Raising a lower bound with batches of operators: 7 electrons in 6 orbitals of HOO···CH₃···SiH₃ with C 1.65 Å from O5 and 2.56 Å from Si

The reacting complex HOO···CH₃···SiH₃, with C 1.65 Å from O5 and 2.56 Å from Si, in a straight line. Bond lengths in Å: C–H3 1.08. We keep 7 electrons in 6 localized ROHF/6-31G orbitals of the doublet, and freeze the other 36. Filled in the mean field: 1 = σ(C–H3), 2 = p(O5), 3 = σ(C–O5). Half filled: 4 = sp(Si). Empty: 5 = σ*(C–O5), 6 = σ*(C–H3).

Let a_p and b_p remove an up and a down electron from orbital p, and E_pq = a_p†a_q + b_p†b_q. Then H = Σ h_pq E_pq + ½ Σ (pq|rs) (E_pq E_rs − δ_qr E_ps) is defined by these rounded integrals, with h_pq = h_qp and (pq|rs) = (qp|rs) = (rs|pq). Any others are set to zero. That can drop small repulsion integrals, apart from their mean field, which we add to h. With that and the rounding, this H is only a model of the active space. Energies are in millihartree.
h11 = −2939, h22 = −3201, h33 = −3577, h44 = −1586, h55 = −2631, h66 = −2004, h12 = 38, h13 = −137, h14 = 96, h15 = −84, h16 = −183, h23 = 25, h26 = −22, h34 = −218, h35 = 211, h36 = −7, h45 = 398, h46 = 12, h56 = −72
(11|11) = 695, (11|22) = 267, (11|33) = 367, (11|44) = 258, (11|55) = 445, (11|66) = 640, (22|22) = 796, (22|33) = 620, (22|44) = 176, (22|55) = 458, (22|66) = 264, (33|33) = 711, (33|44) = 212, (33|55) = 564, (33|66) = 359, (44|44) = 382, (44|55) = 251, (44|66) = 245, (55|55) = 572, (55|66) = 435, (66|66) = 640
(13|13) = 13, (14|14) = 9, (15|15) = 29, (16|16) = 157, (23|23) = 48, (25|25) = 17, (34|34) = 25, (35|35) = 156, (36|36) = 9, (45|45) = 33, (56|56) = 24
(11|12) = 6, (11|13) = 12, (11|14) = −43, (11|23) = −13, (11|26) = −10, (11|34) = −10, (11|35) = 96, (11|36) = 19, (11|45) = −35, (11|46) = 5, (11|56) = 6, (22|13) = 11, (22|14) = −15, (22|15) = 23, (22|16) = 26, (22|26) = 23, (22|34) = 93, (22|35) = −172, (22|36) = −13, (22|45) = −95, (22|46) = −5, (22|56) = 25, (33|12) = −6, (33|13) = 24, (33|14) = −20, (33|15) = 30, (33|16) = 63, (33|26) = 10, (33|34) = 83, (33|35) = −98, (33|45) = −100, (33|46) = −6, (33|56) = 31, (44|13) = −9, (44|14) = 17, (44|15) = −12, (44|16) = 14, (44|34) = −28, (44|35) = 20, (44|45) = 39, (44|56) = −9, (55|13) = 16, (55|14) = −19, (55|15) = 11, (55|16) = 103, (55|34) = 33, (55|35) = 25, (55|45) = −72, (55|46) = −7, (55|56) = 13, (66|12) = 6, (66|13) = 9, (66|14) = −40, (66|16) = −24, (66|23) = −9, (66|26) = −11, (66|34) = −7, (66|35) = 92, (66|36) = 18, (66|45) = −35, (66|46) = 9, (66|56) = 6
(13|14) = −6, (13|15) = 18, (13|16) = 6, (13|23) = −5, (13|35) = 6, (13|36) = 9, (13|45) = −6, (13|56) = 14, (14|15) = −6, (14|45) = 8, (14|56) = −6, (15|34) = 6, (15|36) = 12, (15|45) = −7, (15|56) = 24, (16|35) = 39, (16|45) = −12, (16|46) = −17, (16|56) = −5, (23|24) = 10, (23|25) = −25, (23|56) = −5, (24|25) = −6, (26|35) = −10, (34|35) = −49, (34|45) = −21, (34|56) = 6, (35|36) = 13, (35|45) = 20, (35|56) = −7, (36|56) = 12, (45|56) = −7

E₀ is the lowest energy of this finite-basis H for 7 electrons with total spin 1/2. ⟨H⟩ is linear in the moments γ_pq = ⟨E_pq⟩ and Γ(pq|rs) = ⟨E_pq E_rs⟩ − δ_qr γ_ps, the spin-free one- and two-electron reduced density matrices (RDMs). As H is real, we can take the state to be real, with γ_pq = γ_qp and Γ(pq|rs) = Γ(rs|pq) = Γ(qp|sr). Minimizing ⟨H⟩ over all values of the moments that meet a chosen set of necessary conditions is a semidefinite program, and gives a lower bound (the variational 2-RDM method, or bootstrap).

Our operators are the excitations E_pq, the triplet excitations M_pq = √6 b_p†a_q, the singlet pairs S_pq = b_q a_p + b_p a_q, the triplet pairs T_pq = √6 a_q a_p, the hole pairs S† and T†, and c_p = √2 a_p and c†. The square roots only clear fractions. Averaging a state over all directions of its spin leaves γ and Γ unchanged, so we always do so, for trial states too. Then γ and Γ determine the averages of our operators' products, through ⟨a_p†a_q⟩ = γ_pq/2, ⟨a_p†b_r†b_s a_q⟩ = [2Γ(pq|rs) + Γ(ps|rq)]/6 and ⟨a_p†a_r†a_s a_q⟩ = [Γ(pq|rs) − Γ(ps|rq)]/6, and the same with a and b exchanged.

The N-representability conditions that we impose are:
- Sum rules, two for the number of electrons and one for the total spin: Σ γ_pp = 7, Σ_r Γ(pq|rr) = 6γ_pq and Σ Γ(pq|qp) = −12.
- The square O†O has ⟨O†O⟩ ≥ 0 for every real combination O of the operators in a chosen basis, so that their moment matrix ⟨A†B⟩ is positive semidefinite. It has a block for each type of operator, and the constant 1 counts as type E. Complete blocks give the P (S, T), Q (S†, T†) and G (E, M) conditions.

For a cubic operator O, the three-body terms cancel in the anticommutator {O†, O} = O†O + OO†, which we take as its square. So ⟨{O†, O}⟩ ≥ 0 is one more condition on the same moments (Erdahl). Cubic operators in the basis get blocks of their own, with entries ⟨{A†, B}⟩. The blocks Ec and Ma hold the products E_pq c_r (spin 1/2) and M_pq a_r (spin 3/2), and if complete they give the T2 condition. Sc and Ta hold S_pq c_r (spin 1/2) and T_pq a_r (spin 3/2), and give T1. Not all are independent, as S_pq c_r + S_qr c_p + S_rp c_q = 0.

This H is small enough to diagonalize, so we do that first. To make a trial state, we take the main kets of the exact lowest state, and optimize and round their amplitudes. This trial state, which we don't normalize, gives an upper bound. In its kets, pq creates the singlet pair a_p†b_q† + a_q†b_p†, pp creates a_p†b_p†, and a lone p creates a_p†.
ψ = 1000|11 22 33 4⟩ − 108|11 22 55 4⟩ − 88|22 33 66 4⟩ − 41|11 22 44 5⟩ − 39|11 22 45 3⟩ − 20|16 22 35 4⟩ + 19|11 22 55 3⟩ + 17|11 22 44 3⟩ − 16|22 33 55 4⟩ + 15|22 33 45 1⟩ − 12|22 33 66 1⟩ − 11|15 22 36 4⟩ − 10|11 33 55 4⟩ + 10|15 22 44 3⟩ + 10|22 55 66 4⟩ − 8|13 22 55 4⟩ + 7|16 22 33 5⟩ − 6|11 22 56 4⟩ + 5|11 26 35 4⟩ − 5|11 33 44 5⟩ + 5|15 22 33 4⟩ − 5|22 33 44 5⟩ − 5|22 33 55 1⟩ + 5|22 35 44 1⟩ + 4|11 22 33 5⟩ − 4|11 26 33 4⟩ − 4|13 22 66 4⟩ − 4|16 22 33 4⟩ + 4|16 22 55 4⟩ + 4|22 44 66 5⟩ − 3|11 22 66 4⟩ + 3|12 33 66 4⟩ + 3|22 33 56 4⟩ + 3|22 45 66 3⟩ − 2|11 26 55 4⟩ − 2|16 22 55 3⟩ + |16 22 45 3⟩
Its energy is U ≈ −12704.456, and its correlation energy, counted from its first ket, is 38. The orbitals hold 1.98, 2.00, 1.97, 1.00, 0.03 and 0.02 electrons. By the gap we mean U minus the lower bound, and by a gain or loss a rise or fall of the lower bound. We also use E₀ to judge our progress and decide when to stop.

We start with every linear and quadratic operator in the basis. The bound is then −12708.77.

For a large molecule, one solve for each operator is too slow, so here we add batches of up to 7. A candidate is an operator or small group that would give its block a negative eigenvalue at the minimizer, and its square is that of the lowest eigenvector. In each round we shortlist up to 80 candidates, by cheap estimates that use ψ. Choices are made before rounding, and ties or very near ties are broken arbitrarily. Gains, losses and computed bounds follow from the rounded gaps, so a very small gain or loss shows as zero. Moments, matrix entries, weights and other diagnostics are each rounded from unrounded values, so they can disagree in the last digits, or show as zero when small. Numbers are computed in floating point unless they are called proved. Proved bounds are rounded outwards, and the windows between them come from the printed numbers, as do percentages. By the minimizer we mean the optimal moments, taken near their analytic centre if they aren't unique.

If a square averages to −v at the minimizer, forcing it up to zero should raise the bound by about kv²/2, where k is its stiffness. A new operator often gains more than that, since it allows other squares too. One extra solve gives the stiffness of every square: 1/k = gᵀ(∇²Φ)⁻¹g, where g is the gradient of that average with respect to the independent moments, and Φ = −μ Σ log det is the interior-point solver's barrier, summed over the blocks and scalar inequalities, at the central path's point with μ = gap/200.

Candidates can overlap, if they push the minimizer the same way. With C_ij = g_iᵀ(∇²Φ)⁻¹g_j, the overlap of two is C_ij/√(C_ii C_jj), and a batch's joint estimate is the maximum of w·v − wᵀCw/2 over weights w ≥ 0. We fill batches in several ways: by violation per operator, by estimate per operator, by whatever adds most to the joint estimate per operator, and by estimate within each of the two most promising blocks, if that gives a full batch that is new. To offset the factors √6, we divide the violations in blocks Ma and Ta by 1.5 before comparing them. We then solve again for each batch and keep the best. The gains of single candidates and pairs are shown only for comparison, and the pairs are mostly those with the lowest and highest overlaps.

The dual solution is a certificate: it writes ⟨H⟩ as the bound plus nonnegative terms, such as weighted squares. A term's slack is its value in ψ, so the slacks add up to the gap and show where the bound, or ψ, falls short. In a tight certificate, an operator's square can therefore have a large weight only if the operator nearly annihilates ψ. A certificate's split into squares isn't unique, so squares that we quote in different places can come from different splits.

Round 1. The gap is 4.31.
Terms with most slack, taking at most one from each block: the square of E11 + 0.97 E66 + 0.91 E16 − 1.71 + … with weight 50 has 0.6; the square of M35 − 0.35 M55 − 0.28 M33 − 0.18 M34 + … with weight 96 has 0.6.
The candidates in any of the batches:
add | lowest eigenvector of the enlarged matrix | eigenvalue −v | eigenvector's square in ψ | k | kv²/2 | gain
E13c4, E63c5, E64c5 | E63c5 + 0.2 E64c5 − 0.1 E13c4 | −0.0013 | 0.0065 | 4100 | <0.01 | 0.00
E36c1 | E36c1 | −0.0018 | 0.0026 | 5500 | 0.01 | 0.01
E41c6, E45c6, E46c1 | 0.7 E46c1 − 0.7 E41c6 − 0.08 E45c6 | −0.029 | 0.0087 | 750 | 0.32 | 0.19
E46c1 | E46c1 | −0.012 | 0.0033 | 1300 | 0.09 | 0.06
M54a5 | M54a5 | −0.023 | 0.010 | 420 | 0.11 | 0.09
S15c6 | S15c6 | −0.0012 | 0.00091 | 5900 | <0.01 | 0.00
S34c5 | S34c5 | −0.0027 | 0.0057 | 820 | <0.01 | 0.00
S34c5, S35c4 | 0.8 S34c5 − 0.6 S35c4 | −0.016 | 0.0057 | 400 | 0.05 | 0.03
S46c1 | S46c1 | −0.013 | 0.0026 | 1300 | 0.11 | 0.07
T34a5 | T34a5 | −0.0094 | 0.0026 | 2100 | 0.09 | 0.09
Some pairs of them:
one | other | overlap | gain from both
E13c4, E63c5, E64c5 | S15c6 | −0.26 | 0.01
E13c4, E63c5, E64c5 | S46c1 | 0.18 | 0.07
E46c1 | S46c1 | 0.96 | 0.07
M54a5 | S34c5, S35c4 | 0.73 | 0.09
The batches:
filled by | candidates | sum of estimates | joint estimate | gain
most violated | M54a5; S46c1; E46c1; S34c5, S35c4; T34a5; E36c1 | 0.46 | 0.19 | 0.15
highest estimates | S46c1; M54a5; E41c6, E45c6, E46c1; T34a5; E36c1 | 0.64 | 0.33 | 0.21
best joint estimate | S46c1; E41c6, E45c6, E46c1; S34c5; E36c1; S15c6 | 0.44 | 0.35 | 0.25
block Ec only | E41c6, E45c6, E46c1; E36c1; E13c4, E63c5, E64c5 | 0.33 | 0.32 | 0.21
We keep E36c1, E41c6, E45c6, E46c1, S15c6, S34c5 and S46c1.

Round 2. The gap is 4.06.
The candidates in any of the batches:
add | eigenvector | −v | in ψ | k | kv²/2 | gain
E41c3, E43c3, E45c3, E45c5 | E45c3 − 0.09 E43c3 + 0.09 E45c5 + 0.07 E41c3 + … | −0.012 | 0.012 | 890 | 0.06 | 0.09
E43c6 | 0.8 E41c6 − 0.5 E46c1 + 0.4 E43c6 − 0.1 E36c1 + … | −0.0057 | 0.0091 | 1400 | 0.02 | 0.04
E46c3 | 0.7 E41c6 − 0.6 E46c1 + 0.4 E36c1 − 0.2 E46c3 + … | −0.0011 | 0.0059 | 6700 | <0.01 | 0.02
E52c1 | E36c1 + 0.2 E41c6 − 0.08 E46c1 + 0.013 E52c1 + … | −0.00067 | 0.0028 | 11000 | <0.01 | 0.01
S14c5 | 0.9 S34c5 + 0.3 S14c5 + 0.1 S46c1 − 0.1 S15c6 | −0.0050 | 0.010 | 2000 | 0.03 | 0.05
S33c4 | S34c5 − 0.04 S33c4 + … | −0.0051 | 0.0047 | 2800 | 0.04 | 0.04
S34c6 | 0.8 S15c6 − 0.4 S46c1 + 0.4 S34c6 + 0.2 S34c5 | −0.0067 | 0.0047 | 3900 | 0.09 | 0.11
S35c4 | 0.8 S34c5 − 0.5 S35c4 − 0.3 S15c6 + 0.1 S46c1 | −0.0023 | 0.0050 | 1500 | <0.01 | 0.02
S35c6 | 0.9 S15c6 + 0.4 S35c6 − 0.2 S46c1 + 0.2 S34c5 | −0.0021 | 0.0012 | 7400 | 0.02 | 0.03
S36c4 | 0.7 S15c6 + 0.5 S34c5 − 0.4 S46c1 − 0.3 S36c4 | −0.0023 | 0.0043 | 5700 | 0.02 | 0.03
S44c6 | 0.6 S46c1 − 0.6 S44c6 − 0.5 S15c6 − 0.2 S34c5 | −0.0033 | 0.0018 | 1800 | 0.01 | 0.02
S46c3 | S15c6 − 0.2 S46c3 − 0.1 S34c5 − 0.08 S46c1 | −0.0012 | 0.0016 | 18000 | 0.01 | 0.03
S55c4 | S34c5 + 0.04 S55c4 + … | −0.0052 | 0.0047 | 2800 | 0.04 | 0.04
T14a6, T45a6 | T14a6 + 0.03 T45a6 | −0.0033 | 0.0028 | 6900 | 0.04 | 0.07
Some pairs of them:
one | other | overlap | gain from both
E41c3, E43c3, E45c3, E45c5 | S35c4 | −0.55 | 0.16
S33c4 | S55c4 | 1.00 | 0.07
S34c6 | S35c4 | 0.10 | 0.12
S35c4 | S55c4 | 0.87 | 0.06
The batches:
filled by | candidates | sum of estimates | joint estimate | gain
most violated | S34c6; E43c6; S55c4; S33c4; S14c5; S44c6; S35c4 | 0.23 | 0.12 | 0.35
highest estimates | S34c6; S55c4; S33c4; S14c5; E43c6; T14a6, T45a6 | 0.26 | 0.15 | 0.25
best joint estimate | S34c6; S55c4; E41c3, E43c3, E45c3, E45c5; E43c6 | 0.21 | 0.21 | 0.29
block Sc only | S34c6; S55c4; S33c4; S14c5; S35c6; S36c4; S46c3 | 0.25 | 0.11 | 0.21
block Ec only | E43c6; E41c3, E43c3, E45c3, E45c5; E46c3; E52c1 | 0.08 | 0.09 | 0.16
We keep E43c6, S14c5, S33c4, S34c6, S35c4, S44c6 and S55c4. Since E43c6 takes an electron from the nearly empty σ*(C–H3), and its adjoint puts an electron into the nearly full σ(C–O5), both nearly annihilate ψ, and its square averages to only 0.050 there. The new certificate has E43c6 in the square of E41c6 − 0.74 E46c1 + 0.11 E43c6 + 0.07 E45c6 + …, with weight 12, and its cross terms with E43c6 supply 2.7 of the coefficient 18 of Γ(13|66) in ⟨H⟩.

Round 3. The gap is 3.71.
Slack in each block or other part of the certificate, leaving out any that rounds to zero: E 1.71, M 0.78, S 0.14, S† 0.42, T 0.18, T† 0.17, Ec 0.14, Sc 0.17.
The candidates in any of the batches:
add | eigenvector | −v | in ψ | k | kv²/2 | gain
M11a5, M11a6, M13a6, M31a5 | 0.9 M11a6 + 0.5 M11a5 + 0.2 M13a6 − 0.1 M31a5 | −0.0030 | 0.0026 | 9600 | 0.04 | 0.05
S13c4 | 0.8 S34c5 + 0.4 S35c4 − 0.3 S44c6 + 0.04 S13c4 + … | −0.0021 | 0.0031 | 14000 | 0.03 | 0.09
S14c3 | 0.8 S34c5 + 0.5 S35c4 − 0.3 S44c6 − 0.05 S14c3 + … | −0.0049 | 0.0041 | 6600 | 0.08 | 0.15
S15c3, S33c5, S55c3 | 0.6 S55c3 − 0.6 S15c3 − 0.5 S33c5 − 0.3 S35c4 + … | −0.0087 | 0.0030 | 1300 | 0.05 | 0.12
S15c4 | 0.8 S46c1 − 0.3 S44c6 − 0.3 S35c4 + 0.2 S15c4 + … | −0.0023 | 0.0032 | 4300 | 0.01 | 0.04
S36c1 | 0.9 S36c1 + 0.4 S46c1 − 0.2 S34c5 − 0.2 S15c6 + … | −0.0035 | 0.0016 | 4500 | 0.03 | 0.05
S44c5 | 0.8 S44c5 − 0.5 S34c5 − 0.2 S44c6 − 0.1 S46c1 + … | −0.0063 | 0.0032 | 1100 | 0.02 | 0.04
S45c1 | 0.8 S46c1 − 0.4 S44c6 − 0.3 S35c4 − 0.2 S45c1 + … | −0.0024 | 0.0036 | 3600 | 0.01 | 0.04
S45c6 | 0.7 S46c1 − 0.4 S35c4 + 0.3 S34c5 − 0.04 S45c6 + … | −0.0023 | 0.0058 | 5200 | 0.01 | 0.02
S55c3 | 0.7 S55c3 − 0.5 S34c5 − 0.4 S35c4 + 0.09 S44c6 + … | −0.0033 | 0.0029 | 1100 | 0.01 | 0.01
Some pairs of them:
one | other | overlap | gain from both
S13c4 | S14c3 | 0.83 | 0.16
S15c4 | S45c1 | 1.00 | 0.04
S36c1 | S45c1 | 0.14 | 0.09
S44c5 | S55c3 | −0.19 | 0.06
The batches:
filled by | candidates | sum of estimates | joint estimate | gain
most violated | S44c5; S14c3; S36c1; S55c3; S45c1; S45c6; S15c4 | 0.17 | 0.12 | 0.27
highest estimates | S14c3; S13c4; S36c1; S44c5; S15c3, S33c5, S55c3 | 0.21 | 0.13 | 0.38
best joint estimate | S14c3; S36c1; M11a5, M11a6, M13a6, M31a5; S44c5 | 0.17 | 0.17 | 0.29
We keep S13c4, S14c3, S15c3, S33c5, S36c1, S44c5 and S55c3.

Round 4. The gap is 3.33.
The candidates in any of the batches:
add | eigenvector | −v | in ψ | k | kv²/2 | gain
E13c6, E31c6, E56c6 | 0.8 E31c6 − 0.5 E36c1 + 0.3 E56c6 − 0.1 E13c6 + … | −0.0059 | 0.0041 | 6600 | 0.11 | 0.14
E31c1, E56c1 | 0.9 E56c1 + 0.4 E46c1 + 0.3 E31c1 − 0.08 E41c6 + … | −0.0026 | 0.0036 | 3400 | 0.01 | 0.02
E52c1 | E36c1 + 0.2 E41c6 + 0.07 E46c1 + 0.014 E52c1 + … | −0.00077 | 0.0028 | 13000 | <0.01 | 0.01
E56c5 | 0.7 E36c1 − 0.5 E41c6 + 0.5 E46c1 − 0.1 E56c5 + … | −0.00073 | 0.0033 | 11000 | <0.01 | 0.01
S11c3 | S55c3 + 0.2 S15c6 − 0.1 S46c1 + 0.04 S11c3 + … | −0.0084 | 0.0049 | 2800 | 0.10 | 0.17
S11c5, S13c6 | 0.6 S13c6 − 0.6 S33c5 − 0.4 S36c1 + 0.2 S55c3 + … | −0.0049 | 0.0035 | 9100 | 0.11 | 0.16
S13c5 | 0.7 S33c5 − 0.6 S13c5 + 0.3 S36c1 − 0.2 S55c3 + … | −0.0043 | 0.0037 | 3900 | 0.04 | 0.08
S35c1 | 0.6 S33c5 + 0.5 S35c1 + 0.4 S36c1 + 0.3 S15c3 + … | −0.0033 | 0.0031 | 7100 | 0.04 | 0.08
S44c1, S45c1 | 0.7 S44c1 + 0.4 S45c1 + 0.2 S44c6 + 0.2 S15c3 + … | −0.0070 | 0.0052 | 2000 | 0.05 | 0.10
S44c3 | 0.7 S44c3 + 0.4 S46c1 + 0.4 S55c3 − 0.2 S35c4 + … | −0.0067 | 0.0020 | 2100 | 0.05 | 0.13
S45c6 | 0.5 S46c1 − 0.4 S15c3 + 0.3 S36c1 − 0.04 S45c6 + … | −0.0021 | 0.0043 | 8100 | 0.02 | 0.04
S56c1 | 0.7 S56c1 + 0.5 S55c3 − 0.3 S34c5 − 0.3 S15c6 + … | −0.0034 | 0.0029 | 5400 | 0.03 | 0.06
Some pairs of them:
one | other | overlap | gain from both
E13c6, E31c6, E56c6 | E52c1 | 0.45 | 0.15
E31c1, E56c1 | S45c6 | 0.00 | 0.06
S11c5, S13c6 | S56c1 | −0.26 | 0.28
S13c5 | S35c1 | 0.93 | 0.08
The batches:
filled by | candidates | sum of estimates | joint estimate | gain
most violated | S11c3; S44c3; S13c5; S44c1, S45c1; S56c1; S35c1 | 0.31 | 0.23 | 0.66
highest estimates | S11c3; S11c5, S13c6; S44c3; S35c1; S13c5; S56c1 | 0.37 | 0.31 | 0.75
best joint estimate | S11c3; S13c5; S44c3; S11c5, S13c6; S56c1; S45c6 | 0.35 | 0.31 | 0.80
block Ec only | E13c6, E31c6, E56c6; E31c1, E56c1; E52c1; E56c5 | 0.12 | 0.14 | 0.29
We keep S11c3, S11c5, S13c5, S13c6, S44c3, S45c6 and S56c1.

Round 5. The gap is 2.525.
Terms with most slack: the square of E11 + 0.98 E66 + 0.9 E44 − 3.07 + … with weight 165 has 0.33; the square of S55c3 − 0.95 S56c1 − 0.94 S36c1 + 0.84 S15c6 + … with weight 17 has 0.30; the square of T35† + 0.7 T16† − 0.36 T34† + 0.16 T36† + … with weight 64 has 0.26.
The candidates in any of the batches:
add | eigenvector | −v | in ψ | k | kv²/2 | gain
M13a6, M31a6, M33a6 | 0.9 M31a6 + 0.4 M33a6 + 0.1 M13a6 | −0.0036 | 0.0011 | 9900 | 0.064 | 0.091
S11c6 | 0.6 S11c6 + 0.5 S13c6 + 0.3 S13c5 − 0.3 S33c5 + … | −0.0021 | 0.0024 | 8500 | 0.019 | 0.034
S14c6 | 0.8 S14c6 − 0.4 S46c1 + 0.3 S34c5 − 0.3 S44c3 + … | −0.0026 | 0.0026 | 6500 | 0.022 | 0.119
S22c3 | S55c3 − 0.1 S13c6 − 0.1 S15c3 + 0.022 S22c3 + … | −0.0033 | 0.0037 | 7500 | 0.041 | 0.088
S35c6 | 0.5 S35c6 + 0.5 S15c6 + 0.4 S13c6 − 0.3 S56c1 + … | −0.0030 | 0.0024 | 9500 | 0.043 | 0.086
S44c1 | 0.8 S44c1 − 0.3 S44c3 + 0.2 S56c1 − 0.2 S14c5 + … | −0.0069 | 0.0076 | 940 | 0.022 | 0.069
S56c3 | 0.5 S56c1 + 0.5 S56c3 + 0.4 S44c3 − 0.3 S15c6 + … | −0.0028 | 0.0040 | 3100 | 0.012 | 0.055
S66c1 | 0.6 S56c1 − 0.5 S66c1 − 0.3 S15c6 − 0.3 S55c3 + … | −0.0024 | 0.0029 | 6700 | 0.019 | 0.050
S66c3 | 0.9 S56c1 − 0.3 S15c6 + 0.2 S36c1 + 0.2 S66c3 + … | −0.0026 | 0.0022 | 22000 | 0.074 | 0.092
Some pairs of them:
one | other | overlap | gain from both
S14c6 | S66c1 | −0.01 | 0.179
S35c6 | S56c3 | 0.54 | 0.102
S44c1 | S56c3 | 0.43 | 0.114
S56c3 | S66c1 | −0.05 | 0.111
The batches:
filled by | candidates | sum of estimates | joint estimate | gain
most violated | S44c1; S22c3; S35c6; S56c3; S14c6; S66c3; S66c1 | 0.233 | 0.19 | 0.524
highest estimates | S66c3; S35c6; S22c3; S14c6; S44c1; S66c1; S11c6 | 0.240 | 0.20 | 0.570
best joint estimate | S66c3; S22c3; S35c6; S14c6; M13a6, M31a6, M33a6 | 0.244 | 0.22 | 0.461
We keep S11c6, S14c6, S22c3, S35c6, S44c1, S66c1 and S66c3.

Round 6. The gap is 1.955.
The candidates in any of the batches:
add | eigenvector | −v | in ψ | k | kv²/2 | gain
S11c4 | 0.6 S66c1 + 0.5 S56c1 − 0.3 S35c6 + 0.018 S11c4 + … | −0.0012 | 0.0013 | 43000 | 0.031 | 0.058
S12c6 | 0.8 S12c6 − 0.3 S13c6 − 0.3 S11c6 + 0.2 S46c1 + … | −0.0020 | 0.0020 | 3900 | 0.008 | 0.011
S13c2 | 0.6 S15c6 − 0.5 S13c6 + 0.4 S36c1 − 0.017 S13c2 + … | −0.0011 | 0.0016 | 55000 | 0.033 | 0.042
S15c4 | 0.6 S44c1 − 0.4 S14c5 − 0.3 S15c4 + 0.3 S44c6 + … | −0.0027 | 0.0032 | 4600 | 0.017 | 0.044
S16c2 | 0.6 S11c6 + 0.5 S16c2 + 0.4 S46c1 − 0.3 S14c6 + … | −0.0021 | 0.0024 | 4600 | 0.010 | 0.038
S24c1 | 0.8 S46c1 − 0.4 S14c6 − 0.3 S56c1 + 0.03 S24c1 + … | −0.0018 | 0.0045 | 4900 | 0.008 | 0.023
S26c1 | 0.6 S46c1 − 0.6 S26c1 + 0.5 S11c6 + 0.2 S36c1 + … | −0.0026 | 0.0031 | 3000 | 0.010 | 0.029
S33c6 | 0.8 S11c6 − 0.3 S13c5 + 0.3 S46c1 − 0.2 S33c6 + … | −0.0017 | 0.0020 | 21000 | 0.030 | 0.055
S45c1 | 0.7 S44c1 + 0.4 S45c1 + 0.4 S44c6 + 0.2 S44c3 + … | −0.0033 | 0.0040 | 3000 | 0.016 | 0.044
S55c1 | 0.6 S66c1 + 0.3 S55c3 + 0.3 S56c1 − 0.2 S55c1 + … | −0.0015 | 0.0015 | 13000 | 0.015 | 0.028
S55c6 | 0.8 S11c6 + 0.3 S46c1 − 0.2 S14c6 + 0.03 S55c6 + … | −0.0033 | 0.0022 | 16000 | 0.087 | 0.125
T12a3, T15a6 | T15a6 + 0.013 T12a3 | −0.0025 | 0.0012 | 12000 | 0.038 | 0.050
T12a3, T15a6, T35a6 | T15a6 + 0.2 T35a6 + 0.013 T12a3 | −0.0030 | 0.00064 | 12000 | 0.054 | 0.071
Some pairs of them:
one | other | overlap | gain from both
S13c2 | S55c6 | −0.07 | 0.165
S15c4 | S33c6 | −0.01 | 0.108
S15c4 | S45c1 | 1.00 | 0.044
S16c2 | S26c1 | 0.66 | 0.051
The batches:
filled by | candidates | sum of estimates | joint estimate | gain
most violated | S55c6; S45c1; S15c4; S26c1; S16c2; S12c6; S24c1 | 0.156 | 0.12 | 0.272
highest estimates | S55c6; S13c2; S33c6; S11c4; T12a3, T15a6; S15c4 | 0.236 | 0.19 | 0.309
best joint estimate | S55c6; S13c2; T12a3, T15a6, T35a6; S11c4; S15c4 | 0.222 | 0.21 | 0.316
block Sc only | S55c6; S13c2; S33c6; S11c4; S15c4; S45c1; S55c1 | 0.229 | 0.16 | 0.328
We keep S11c4, S13c2, S15c4, S33c6, S45c1, S55c1 and S55c6. To see why S11c6 and S55c6 go together, note that (S11c6)†|22 33 55 4⟩ = (S55c6)†|11 22 33 4⟩. These kets have amplitudes −16 and 1000 in ψ, so they cancel in the adjoint of S11c6 + 0.016 S55c6. Its square averages to 0.0012 in ψ, against 0.0032 for S11c6 alone.

Round 7. The gap is 1.627.
Terms with most slack: the square of E35 + 0.6 E66 + 0.59 E11 − 2.05 + … with weight 286 has 0.23; the square of T35† + 0.46 T16† − 0.39 T34† + 0.12 T36† + … with weight 63 has 0.22; the square of S34c5 + 0.5 S35c4 − 0.37 S13c6 + 0.36 S14c6 + … with weight 71 has 0.15.
The candidates in any of the batches:
add | eigenvector | −v | in ψ | k | kv²/2 | gain
M13a6, M31a6, M33a6 | 0.9 M31a6 + 0.3 M33a6 + 0.09 M13a6 | −0.0010 | 0.00081 | 16000 | 0.008 | 0.010
M51a5, M53a5, M54a5, M64a6 | 0.9 M54a5 + 0.4 M64a6 + 0.2 M53a5 − 0.1 M51a5 | −0.0018 | 0.0054 | 4500 | 0.007 | 0.010
S11c2 | 0.9 S11c6 + 0.2 S35c6 + 0.1 S14c6 + 0.01 S11c2 + … | −0.00066 | 0.0012 | 53000 | 0.012 | 0.021
S12c6 | 0.8 S12c6 − 0.3 S11c6 + 0.3 S15c6 + 0.2 S14c6 + … | −0.0013 | 0.0014 | 3700 | 0.003 | 0.010
S15c2 | 0.6 S13c6 − 0.5 S36c1 − 0.4 S15c6 + 0.1 S15c2 + … | −0.00051 | 0.0013 | 75000 | 0.010 | 0.018
S16c2 | 0.8 S11c6 + 0.4 S16c2 + 0.3 S56c1 − 0.3 S15c6 + … | −0.0013 | 0.00086 | 11000 | 0.009 | 0.040
S24c1 | 0.8 S46c1 − 0.5 S14c6 − 0.3 S56c1 + 0.03 S24c1 + … | −0.0015 | 0.0037 | 5900 | 0.007 | 0.020
S25c6 | 0.6 S25c6 + 0.5 S56c1 + 0.4 S34c5 − 0.3 S15c6 + … | −0.0017 | 0.0012 | 4700 | 0.007 | 0.018
S26c1 | 0.6 S11c6 − 0.6 S26c1 + 0.3 S56c1 − 0.2 S13c5 + … | −0.0017 | 0.0010 | 8300 | 0.012 | 0.034
S26c5 | 0.6 S34c5 − 0.6 S26c5 + 0.2 S44c5 − 0.2 S55c3 + … | −0.0027 | 0.0020 | 1700 | 0.006 | 0.012
S35c2 | 0.7 S11c6 + 0.4 S35c6 + 0.3 S36c1 − 0.2 S35c2 + … | −0.00049 | 0.0011 | 110000 | 0.013 | 0.027
S36c5 | 0.6 S56c1 − 0.4 S36c5 + 0.4 S46c1 − 0.3 S36c1 + … | −0.0010 | 0.0029 | 20000 | 0.010 | 0.021
S56c2 | 0.5 S34c5 + 0.5 S56c2 − 0.4 S56c1 − 0.3 S66c1 + … | −0.0014 | 0.0013 | 8700 | 0.009 | 0.020
S56c3 | 0.6 S56c1 + 0.4 S56c3 + 0.4 S46c1 − 0.3 S36c1 + … | −0.00089 | 0.0026 | 27000 | 0.011 | 0.021
S66c2 | S11c6 − 0.2 S15c6 + 0.1 S66c1 − 0.1 S66c2 + … | −0.00060 | 0.0011 | 64000 | 0.012 | 0.024
S66c4 | 0.5 S13c6 − 0.5 S44c1 − 0.3 S46c1 − 0.014 S66c4 + … | −0.00063 | 0.0021 | 52000 | 0.010 | 0.027
T15a6, T35a6 | T15a6 + 0.3 T35a6 | −0.0016 | 0.00039 | 12000 | 0.015 | 0.022
Some pairs of them:
one | other | overlap | gain from both
M13a6, M31a6, M33a6 | M51a5, M53a5, M54a5, M64a6 | −0.17 | 0.025
M13a6, M31a6, M33a6 | S56c3 | 0.05 | 0.027
S11c2 | S66c2 | 0.89 | 0.042
S36c5 | S56c3 | 0.97 | 0.021
The batches:
filled by | candidates | sum of estimates | joint estimate | gain
most violated | S26c5; S26c1; S25c6; S24c1; S56c2; S12c6; S16c2 | 0.053 | 0.028 | 0.113
highest estimates | S35c2; S26c1; S11c2; S66c2; S56c3; S66c4; S36c5 | 0.080 | 0.051 | 0.168
best joint estimate | S35c2; S26c1; S56c3; S66c2; T15a6, T35a6; S15c2 | 0.073 | 0.069 | 0.155
block Ma only | M13a6, M31a6, M33a6; M51a5, M53a5, M54a5, M64a6 | 0.015 | 0.018 | 0.025
We keep S11c2, S26c1, S35c2, S36c5, S56c3, S66c2 and S66c4. Note that S66c2|22 33 66 4⟩ = S11c2|11 22 33 4⟩. These kets have amplitudes −88 and 1000 in ψ, so they cancel in S66c2 + 0.088 S11c2. Its square averages to 0.0025 in ψ, against 0.064 for S66c2 alone.

Round 8. The gap is 1.459.
Slack by part: E 0.44, M 0.21, S 0.01, S† 0.12, T† 0.19, Sc 0.49.
The candidates in any of the batches:
add | eigenvector | −v | in ψ | k | kv²/2 | gain
S12c3 | 0.8 S56c1 − 0.5 S36c1 + 0.2 S66c1 + 0.014 S12c3 + … | −0.00053 | 0.0012 | 84000 | 0.012 | 0.020
S12c6 | 0.7 S12c6 − 0.5 S11c6 − 0.2 S26c1 − 0.2 S66c1 + … | −0.0021 | 0.0012 | 8600 | 0.019 | 0.030
S15c2 | 0.6 S13c6 − 0.5 S15c6 + 0.4 S56c1 + 0.1 S15c2 + … | −0.00054 | 0.0011 | 84000 | 0.012 | 0.023
S16c2 | 0.6 S11c6 + 0.5 S16c2 + 0.5 S26c1 − 0.2 S15c6 + … | −0.0013 | 0.00048 | 24000 | 0.020 | 0.030
S23c1 | 0.8 S56c1 − 0.5 S36c1 + 0.2 S66c1 − 0.014 S23c1 + … | −0.00053 | 0.0012 | 84000 | 0.012 | 0.020
S24c1 | 0.7 S46c1 − 0.4 S14c6 − 0.3 S56c1 + 0.021 S24c1 + … | −0.00073 | 0.0023 | 12000 | 0.003 | 0.010
S25c1 | 0.7 S56c1 − 0.4 S36c1 − 0.3 S15c6 − 0.1 S25c1 + … | −0.00073 | 0.0012 | 24000 | 0.006 | 0.016
S25c6 | 0.6 S15c6 + 0.6 S25c6 + 0.3 S35c6 + 0.2 S66c2 + … | −0.0011 | 0.00095 | 6100 | 0.004 | 0.018
S26c5 | 0.6 S26c5 − 0.3 S34c5 − 0.3 S44c5 − 0.3 S46c1 + … | −0.0013 | 0.0018 | 5800 | 0.005 | 0.018
S33c1 | 0.6 S66c1 − 0.5 S14c6 − 0.3 S56c1 − 0.025 S33c1 + … | −0.0011 | 0.0014 | 20000 | 0.012 | 0.030
S46c5 | 0.5 S46c1 − 0.5 S34c5 − 0.4 S14c6 − 0.019 S46c5 + … | −0.00040 | 0.0015 | 93000 | 0.007 | 0.026
T15a6, T35a6 | T15a6 + 0.2 T35a6 | −0.0011 | 0.00039 | 19000 | 0.011 | 0.016
Some pairs of them:
one | other | overlap | gain from both
S12c3 | S23c1 | 1.00 | 0.020
S12c6 | S16c2 | 0.92 | 0.030
S12c6 | S25c1 | 0.09 | 0.045
S24c1 | S25c1 | −0.09 | 0.028
The batches:
filled by | candidates | sum of estimates | joint estimate | gain
most violated | S12c6; S16c2; S26c5; S33c1; S25c6; S24c1; S25c1 | 0.069 | 0.043 | 0.115
highest estimates | S16c2; S12c6; S33c1; S15c2; S12c3; S23c1; S46c5 | 0.094 | 0.052 | 0.124
best joint estimate | S16c2; S33c1; S12c3; S15c2; T15a6, T35a6; S26c5 | 0.072 | 0.063 | 0.120
We keep S12c3, S12c6, S15c2, S16c2, S23c1, S33c1 and S46c5.

With 56 operators added, the bound is −12705.791 and the gap is 1.335. We stop here to keep the program small.

Gains from completing one block: Ec → 0.965; Ma → 0.630; Sc → 0.174; Ta → 0.059.
Completing every cubic block would leave a gap of 0.349.

The sum-of-squares certificate for the conditions that we chose, rounded to rational numbers and verified in exact arithmetic, proves E₀ ≥ −12705.793. These are some of its main squares:
weight | operator | slack
302 | S12c6 + 0.96 S16c2 + 0.95 S26c1 + … | 0.001
299 | S35c6 + 0.97 S56c3 + 0.97 S36c5 + 0.03 S15c6 + … | 0.001
294 | S45c1 + S15c4 + S14c5 + … | 0.0002
293 | S12c3 + S13c2 + S23c1 | <0.0001
77 | S34c5 + 0.48 S35c4 + 0.45 S14c6 − 0.38 S46c1 + … | 0.12
66 | S11c6 + 0.38 S36c1 + 0.31 S66c1 − 0.28 S13c5 + … | 0.05
Since S11c6 takes an electron from the nearly empty σ*(C–H3), and its adjoint puts an electron into the nearly full σ(C–H3), both nearly annihilate ψ, and its square averages to only 0.0032 there.

With the trial state, we have proved −12705.793 ≤ E₀ ≤ −12704.456, a window of 1.337, or 3.5% of ψ's correlation energy. Our earlier diagonalization gave E₀ ≈ −12704.545, so the lower bound is off by 1.248 and the upper by 0.089.